Lower bounds from smaller clusters, for ⁷Li K⁻ π⁻ π⁻

Four point charges move in continuous three-dimensional space, with H = Σ pᵢ²/2mᵢ + Σᵢ<ⱼ qᵢqⱼ/rᵢⱼ and ħ = 1. Particles 1 to 4 are ⁷Li, K⁻, π⁻, π⁻, with charges +3, −1, −1, −1 and masses 61.84, 4.672, 1.321, 1.321 in muon masses, so that energies are in muonic hartree. Only Coulomb forces act, and nothing decays. E is the bottom of the spectrum, at zero total momentum, with identical particles symmetric in space. Labels such as 12 name groups of particles. Bound E by splitting H.

Bounds are rounded outwards (lower ones down, upper ones up). Gaps, and percentages of them, come from the printed numbers.

If H is split into pieces, E is at least the sum of their ground energies. An attraction −g/r with kinetic energy νk²/2, where the momentum k is conjugate to the separation, has the ground energy −g²/(2ν). An isolated pair has ν = 1/mᵢ + 1/mⱼ:
attracting pairs | g | ν | energy alone
12 | 3 | 1/61.84 + 1/4.672 | −19.55
13, 14 | 3 | 1/61.84 + 1/1.321 | −5.820

Drop the repulsions (23, 24, 34) and divide each particle's kinetic energy equally among its attractions. Rounded down, the pairs get ν₁₂ = 0.2194; ν₁₃ = ν₁₄ = 0.7623, so E ≥ −½[9/0.2194 + 2 × 9/0.7623] ≥ −32.317. Better, particle 1 gives all to 12. Then ν₁₂ = 0.2302; ν₁₃ = ν₁₄ = 0.7570, and E ≥ −½[9/0.2302 + 2 × 9/0.7570] ≥ −31.438.

At zero total momentum p₁ can be eliminated, and any combination Σcₙpₙ with cⱼ − cᵢ = 1 (and c₁ = 0) is conjugate to the separation of i and j. A semidefinite program picks
k₁₂ = p₂ + 0.054p₃ + 0.054p₄, ν₁₂ = 0.23
k₁₃ = 0.005p₂ + p₃ + 0.01p₄, ν₁₃ = 0.772
k₁₄ = 0.005p₂ + 0.01p₃ + p₄, ν₁₄ = 0.772
To three decimals, Σνk² is 0.23p₂² + 0.773p₃² + 0.773p₄² + 0.033p₂·p₃ + 0.033p₂·p₄ + 0.032p₃·p₄, and twice the kinetic energy is 0.23p₂² + 0.773p₃² + 0.773p₄² + 0.032p₂·p₃ + 0.032p₂·p₄ + 0.032p₃·p₄. Unrounded, the latter minus the former is positive semidefinite. So E ≥ −½[9/0.23 + 2 × 9/0.772] ≥ −31.224.

A triple can also keep part of a repulsion. Each takes a positive part of the kinetic form, which fixes its three ν (rounded here, with their shares of the isolated values; the rest of each is spent in triples that lack that pair). Its energy is at least inf (hφ)/φ for its Hamiltonian h and any φ > 0 (Barta). Here log φ is a polynomial of 255 terms in compactified distances, and Bernstein expansions verify the infimum. With optimized shares:
123 (and likewise 124): potential −1.5/r₁₂ − 1.53/r₁₃ + 1/r₂₃, with ν₁₂ = 0.1151 (50%), ν₁₃ = 0.2863 (37%), ν₂₃ = 0.3618 (37%). Its pair 12 alone would have −9.774, and the triple is above −10.3941.
134: potential −1.47/r₁₃ − 1.47/r₁₄ + 1/r₃₄, with ν₁₃ = 0.4862 (63%), ν₁₄ = 0.4862 (63%), ν₃₄ = 0.8907 (59%). Its pair 13 alone would have −2.222, and the triple is above −2.8621.
So E ≥ −2 × 10.3941 − 2.8621 ≥ −23.651.

From above, 200 correlated Gaussians give E ≤ −23.537, in ball arithmetic. Relative to that energy:
pieces | E ≥ | gap | seconds
pairs, equal shares | −32.317 | 37% | –
pairs, tuned shares | −31.438 | 34% | –
pairs, mixed momenta | −31.224 | 33% | 0.03
triples | −23.651 | 0.48% | 42
Thus −23.651 ≤ E ≤ −23.537, from the row for triples. Triples close 99% of the gap that pairs leave.

The rest is uncertified. The triples' own trial energies add up to −23.597, so up to about 47% of their gap comes from bounding them, and the rest from the splitting. With the repulsions dropped, the best triples would give about −31.2. In the Gaussian state the repulsion is 4.40 (23, 24) and 1.31 (34), or 74% of the pairs' gap of 7.687. Each triple's mean in that state exceeds its bound. The last column is the loss, relative to |E|, of the best splitting without that triple and its copies.
triple | mean | excess, over all copies | loss without it
123 (×2) | −10.3509 | 0.0864 | 23%
134 | −2.8360 | 0.0261 | 6.2%

The relaxations' optimal ⟨1/r⟩, beside the Gaussian state's:
pairs | coupling | pairs' optimum | triples' optimum | Gaussians
12 | −3 | 13.0 | 13 | 12.9
13, 14 | −3 | 3.89 | 2.4 | 2.35
23, 24 | +1 | dropped | 2.2 | 2.20
34 | +1 | dropped | 1.3 | 1.31